The magnetization curve of the spin-(½, 1, ½) Heisenberg trimerized chain

Each cell n ∈ ℤ has spins aₙ, bₙ and cₙ of lengths ½, 1 and ½ (ħ = 1), and

H = H₀ − h Sᶻ_total, with H₀ = Σₙ [−aₙ·bₙ − bₙ·cₙ + cₙ·aₙ₊₁].

Bound M, the ground state's Sᶻ per cell, for h ≥ 0.

Bounds on energies, M and h are rounded outwards (lower ones down, upper ones up). Widths come from the printed bounds.

Let e(h) be the ground-state energy per cell. At h = 0.4, the translates of

K = −0.4 a₁·b₁ − 0.6 a₂·b₂ − b₁·c₁ + c₁·a₂ + 0.2 aᶻ₁ − 0.6 aᶻ₂ − 0.3 bᶻ₁ − 0.1 bᶻ₂ − 0.4 cᶻ₁

add up to H. The lowest sectors of K begin at −1.633 for total Sᶻ = ½ (18 states), −1.706 for 3/2 (12), −1.692 for 5/2 (5) and −1.55 for 7/2 (1). So e(0.4) ≥ −1.706.

Below, L ≤ e comes in the same way from clusters of up to eight spins, with the best added operator that cancels between translates. These are separate certificates, which are not printed, and L(0.4) = −1.677 improves on the bound from K. A matrix-product state with ⟨H₀⟩ ≤ ε and magnetization m (both rounded safely) gives e ≤ U = ε − hm, rounded up. Reversing all spins shows that M ≥ 0 for h > 0. A ground state at h is a trial state at h′, so (h′ − h)M ≤ U(h) − L(h′), and the best h′ on each side gives the last column. A cluster certificate proves M = 2 for h > 0.619.

h | ε | m | U | L | proved M
0 | −1.4252 | 0 | −1.4252 | −1.437 | within ±0.23
0.05 | −1.4212 | 0.1175 | −1.427 | −1.439 | 0 to 0.40
0.1 | −1.4076 | 0.2985 | −1.4374 | −1.448 | 0.004 to 0.59
0.15 | −1.3846 | 0.4829 | −1.457 | −1.4668 | 0.18 to 0.74
0.2 | −1.3547 | 0.6539 | −1.4854 | −1.497 | 0.37 to 0.91
0.25 | −1.3196 | 0.8101 | −1.5221 | −1.5307 | 0.55 to 1.04
0.3 | −1.2726 | 0.98 | −1.5666 | −1.5765 | 0.71 to 1.11
0.35 | −1.2666 | 1 | −1.6166 | −1.6266 | 0.85 to 1.19
0.4 | −1.2318 | 1.0896 | −1.6676 | −1.677 | 0.91 to 1.34
0.45 | −1.1658 | 1.2449 | −1.726 | −1.7356 | 0.99 to 1.50
0.5 | −1.0875 | 1.4095 | −1.7922 | −1.8008 | 1.15 to 1.65
0.55 | −0.9917 | 1.5918 | −1.8671 | −1.8759 | 1.32 to 1.80
0.6 | −0.8627 | 1.8157 | −1.9521 | −1.9569 | 1.52 to 1.96
0.65 | −0.75 | 2 | −2.05 | −2.05 | 2

The trial magnetization rises at every step of this grid until it saturates.

At h = 0.3, the rows 0.25 and 0.4 give (−1.5307 + 1.5666)/0.05 ≤ M ≤ (−1.5666 + 1.677)/0.1. That interval depends on the cluster (a run of sites in the order a₁, b₁, c₁, a₂, …) as follows. The row a₁…b₂ beats the −1.706 of K on the same cluster, because K has only simple weights and no other added operator.

best of up to three clusters of each length, by the sum of both L | L(0.25) | L(0.4) | M(0.3) | width, as a part of saturation | time
b₁…b₂ | −1.56 | −1.723 | 0.13 to 1.57 | 72% | 0.06 s
a₁…b₂ | −1.549 | −1.697 | 0.35 to 1.31 | 48% | 0.1 s
b₁…a₃ | −1.544 | −1.694 | 0.45 to 1.28 | 42% | 0.1 s
b₁…b₃ | −1.536 | −1.684 | 0.61 to 1.18 | 29% | 0.8 s
first table (up to 8 spins) | −1.5307 | −1.677 | 0.71 to 1.11 | 20% | 3 s

The rounded table can't prove an exactly flat plateau, but it limits how wide one can be. A state of magnetization M has ⟨H₀⟩ ≥ L + hM for every row of the first table. To be a ground state it must lie at or below every trial energy, which is possible only between the fields listed here for chosen values of M.

M | ⟨H₀⟩ ≥ | lowest h | highest h
0 | −1.437 | 0 | (−1.4076 + 1.437)/0.2985 ≤ 0.10
1 | −1.2765 | (−1.2765 + 1.3196)/(1 − 0.8101) ≥ 0.22 | (−1.1658 + 1.2765)/(1.2449 − 1) ≤ 0.46